The mixture A₄BC in a two-dimensional trap, with Gaussian forces

Four bosons A of mass 1, one particle B of mass 1 and one particle C of mass 1 move in ℝ², each with p²/2m + ½mx² (ħ = ω = 1). A pair at distance r has V = 0 for AA, V = 8 exp(−r²) for AB, V = 2 exp(−r²) for AC and V = −6 exp(−r²) for BC. E is the ground-state energy.

Bounds, including those on the pairs' levels, are rounded outwards (lower ones down, upper ones up). The gap and its percentage come from the printed numbers.

The total mass is 4 + 1 + 1 = 6. Post's identity makes H − 1 a sum of pair terms ½wp² + ½kr² + V, with k = mm′/6 and w = (m + m′)²/(6mm′). Bazley's projection certifies their levels.
pair | number | k | w | √(wk) | first order | level ≥
AA | 6 | 1/6 | 2/3 | 0.3333 | 0.3333 + 0 | 0.3333
AB | 4 | 1/6 | 2/3 | 0.3333 | 0.3333 + 2.6667 | 0.9114
AC | 4 | 1/6 | 2/3 | 0.3333 | 0.3333 + 0.6667 | 0.6967
BC | 1 | 1/6 | 2/3 | 0.3333 | 0.3333 − 2.0000 | −3.4889
So E ≥ 1 + 6 × 0.3333 + 4 × 0.9114 + 4 × 0.6967 − 3.4889 = 5.9433.

The internal kinetic energy of A₄ can be reshared, since any normalized mix of pᵢ − P/N, pⱼ − P′/N′ and two species' relative momentum is conjugate to r, with P and P′ their total momenta. A share s from N bosons of total mass M gives like pairs w = 4s/M, and n unlike pairs √w = Σ√(s(N − 1)²/Mn) + √((M + M′)²/6MM′n). A gives 0.65 (was 2/3) to AA, 0.23 (was 1/6) to AB and 0.12 (was 1/6) to AC (0.27 s to optimize).
pair | w, rounded down | √(wk) | first order | level ≥
AA | 0.65 × 1 ≥ 0.65000 | 0.3291 | 0.3291 + 0 | 0.3291
AB | [√(0.23 × 9/16) + √(25/96)]² ≥ 0.75689 | 0.3552 | 0.3552 + 2.5551 | 0.9379
AC | [√(0.12 × 9/16) + √(25/96)]² ≥ 0.59308 | 0.3144 | 0.3144 + 0.6929 | 0.6805
BC | 2/3 ≥ 0.66666 | 0.3333 | 0.3333 − 2.0000 | −3.4889
Now E ≥ 1 + 6 × 0.3291 + 4 × 0.9379 + 4 × 0.6805 − 3.4889 = 5.9593.

From above take exp(−½Σar²), with a = 0.19 for AA, −0.0041 for AB, 0.051 for AC and 1.4 for BC. A pair has ⟨r²⟩ = R and ⟨exp(−r²)⟩ = (1 + R)^(−1), where R is its resistance in a network of conductances a. Modes within A have stiffness 4 × 0.19 − 1 × 0.0041 + 1 × 0.051 = 0.8069. Energies are rounded up.
pair | R | (1/2)a(1/m + 1/m′) | (1/2)kR | ⟨V⟩ | all such pairs
AA | 2/0.8069 ≈ 2.479 | 0.1900 | 0.2066 | 0 | 2.3796
AB | (3/4)/0.8069 + 1/0.16165 ≈ 7.116 | −0.0041 | 0.5930 | 0.9858 | 6.2988
AC | (3/4)/0.8069 + 1/0.1874 ≈ 6.266 | 0.0510 | 0.5222 | 0.2753 | 3.3940
BC | 1/1.3822 ≈ 0.7235 | 1.4000 | 0.0603 | −3.4812 | −2.0209
With the centre of mass, E ≤ 11.0515.

So 5.9593 ≤ E ≤ 11.0515. The gap 5.0922 is 60% of the trial state's Σ|⟨V⟩| = 8.53, and resharing gained little. Gaussians of the unrounded widths overshoot the reshared levels by totals of 0.0517 for AA, 2.7764 for AB, 0.6573 for AC and 0.5287 for BC, leaving 1.0781 for the trial state's extra kinetic energy and rounding. Whether E is above the free 6 stays open.

Changing only AB gives:
V for AB | A's share to AB | Post | reshared | upper
−8 exp(−r²) | 0.904 | −17.921 | −14.700 | −11.310
4 exp(−r²) | 0.19 | 5.538 | 5.543 | 8.817
16 exp(−r²) | 0.27 | 6.319 | 6.348 | 14.421